Lehmann's bounds on two ¹A₁ levels of He₂H₂⁴⁺ (centred triangle, R = 1.5 bohr)

Two electrons move in the continuum around fixed nuclei: He(2), H(1) and H(2) form an equilateral triangle, at a distance R from He(1) at its centre, where R = 1.5. In atomic units Ĥ = h₁ + h₂ + 1/r₁₂, with h = −∇²/2 − 2/r_He(1) − 2/r_He(2) − 1/r_H(1) − 1/r_H(2). Energies omit the nuclear repulsion, 2·2/1.5 + 4/1.5 + 1/2.598 + 2·2/2.598 ≈ 7.258. The point group is C2v, with He(1) at (0, 0, −0.25), He(2) at (0, 0, 1.25), H(1) at (0, 1.30, −1.00) and H(2) at (0, −1.30, −1.00). In the sector ¹A₁ (totally symmetric), the levels are E₀ ≤ E₁ ≤ …, with each multiplet counted once. Enclose the lowest few together.

Energy bounds are rounded outwards (lower ones and ρ down, upper ones up), and certified gaps are rounded up. The height above E₀ and its percentage come from the printed bounds.

The states of h below −0.93 are counted by the eigenvalues above 1 of its Birman–Schwinger kernel. Expanding that in 2024 Sturmians, with a bound on the rest, shows that eigenvalue number 28 is at most 0.977, so there are only 27: 12×a₁ + 6×b₂ + 6×b₁ + 3×a₂. Gaussian orbitals |i⟩ approximate those, and 3×b₂ + 3×b₁ + 6×a₁ + a₂ more allow for correlation. Bounds on their residuals prove h ≥ Σ eᵢ|i⟩⟨i| − 0.93(1 − P), where P projects on all 40. These are the main ones used below, with their radius about the centre of charge, their mean inverse distance from each kind of centre (which shows where they sit) and their e:

orbital | √⟨r²⟩ | ⟨1/r_He(1)⟩ | ⟨1/r_He(2)⟩ | ⟨1/r_H(1)⟩ | e
1a₁ | 0.922 | 1.80 | 0.96 | 0.61 | −4.773
2a₁ | 1.37 | 1.01 | 1.78 | 0.49 | −3.823
3a₁ | 1.91 | 0.88 | 0.48 | 0.79 | −2.507
4a₁ | 2.0 | 0.66 | 0.65 | 0.51 | −1.987
5a₁ | 2.6 | 0.48 | 0.57 | 0.43 | −1.715
6a₁ | 2.6 | 0.51 | 0.51 | 0.40 | −1.633

Without repulsion a configuration has its bare energy, the sum of its e. A state with an electron outside P is only known to lie above −4.773 − 0.93 = −5.703, a ceiling on every bound from these orbitals. Bazley's projection restores part of the repulsion: by Cauchy–Schwarz, 1/r₁₂ is at least the operator that is (Q r₁₂ Q)⁻¹ on a set Q of configurations and 0 elsewhere, so that replacement lowers every level.

Alone in Q, a configuration is lifted by 1/⟨r₁₂⟩, which is less than its true ⟨1/r₁₂⟩, while the others stay at their bare energies. The lowest few are:

sector | configuration | bare | ⟨r₁₂⟩ | bare + 1/⟨r₁₂⟩ | ⟨1/r₁₂⟩
¹A₁ | (1a₁)² | −4.773 − 4.773 = −9.546 | 1.174 | −8.69 | 1.15
¹A₁ | 1a₁ 2a₁ | −4.773 − 3.823 = −8.596 | 1.210 | −7.77 | 1.14
¹A₁ | (2a₁)² | −3.823 − 3.823 = −7.646 | 1.416 | −6.94 | 1.06
¹A₁ | 1a₁ 3a₁ | −4.773 − 2.507 = −7.280 | 1.937 | −6.76 | 0.754
¹A₁ | 1a₁ 4a₁ | −4.773 − 1.987 = −6.760 | 2.030 | −6.27 | 0.641
¹A₁ | 1a₁ 5a₁ | −4.773 − 1.715 = −6.488 | 2.519 | −6.09 | 0.507
¹A₁ | 1a₁ 6a₁ | −4.773 − 1.633 = −6.406 | 2.575 | −6.02 | 0.503

That projection supplies a ρ ≤ Eₙ. Take the lowest n Ritz functions ψ of K correlated Gaussians, with upper bounds λ and residuals r = (Ĥ − λ)ψ. If their matrix of (Ĥ − x)(Ĥ − ρ) has k negative eigenvalues, then at least k levels lie between x and ρ, so Eₙ₋ₖ > x. That is Lehmann's bound. Even with half its kinetic energy, h is certified to stay above −7.2. So with T the electrons' kinetic energy and any s > 0, Ĥ + c ≥ (T + s)/2 for c = 14.4 + s/2. Dividing the product by Ĥ + c gives a weighted bound, in which (ρ + c)μ takes the place of ‖r‖² when x is near λ, for a certified μ ≥ 2⟨r|(T + s)⁻¹|r⟩. For comparison, "one by one" estimates the gap from applying that to single functions from the top down, each taking as its ρ the better of the result for the level above and Bazley's bound on it.

¹A₁ has 18·19/2 (a₁⊗a₁) + 9·10/2 (b₂⊗b₂) + 9·10/2 (b₁⊗b₁) + 4·5/2 (a₂⊗a₂) = 271 configurations. With Q made from the lowest orbitals:

orbitals | size of Q | E₀ ≥ | E₁ ≥ | E₂ ≥
1 | 1 | −8.694 | −8.596 | −7.646
2 | 3 | −8.670 | −7.734 | −7.280
3 | 4 | −8.666 | −7.732 | −7.280
4 | 7 | −8.637 | −7.726 | −6.848
6 | 10 | −8.633 | −7.724 | −6.846
9 | 21 | −8.629 | −7.704 | −6.825
13 | 34 | −8.624 | −7.692 | −6.820
27 | 126 | −8.617 | −7.680 | −6.806
33 | 190 | −8.590 | −7.659 | −6.785
40 | 271 | −8.577 | −7.621 | −6.748

Take n = 2, ρ = −6.748, s = 2 and c = 15.4. In brackets is each Ritz value's gap to its weighted lower bound, with both rounded outwards:

K | λ₀ | λ₁ | seconds
8 | −8.460 (0.745) | −7.466 (1.521) | 0.8
16 | −8.506 (0.224) | −7.530 (0.579) | 1.6
32 | −8.522 (0.052) | −7.550 (0.148) | 3.6
64 | −8.5259 (0.0084) | −7.555 (0.028) | 9.0
128 | −8.52652 (0.00099) | −7.5564 (0.0031) | 28
256 | −8.52659 (0.00012) | −7.55654 (0.00041) | 110

At K = 256, the certified gaps compare with the estimates from the matrix's diagonal alone:

level | ‖r‖²/(ρ − λ) | unweighted gap | μ(ρ + c)/(ρ − λ) | weighted gap | one by one
E₀ | 0.194/1.77859 ≈ 0.11 | 0.12 | 2.30×10⁻⁵·8.652/1.77859 ≈ 0.00011 | 0.00012 | 0.00019
E₁ | 0.208/0.80854 ≈ 0.26 | 0.26 | 3.70×10⁻⁵·8.652/0.80854 ≈ 0.00040 | 0.00041 | 0.00040

level | leading configurations (uncertified) | best enclosure | height above E₀
E₀ | (1a₁)² 93% | [−8.52671, −8.52659] | —
E₁ | 1a₁ 2a₁ 89% | [−7.55695, −7.55654] | [0.96964, 0.97017] (±0.027%)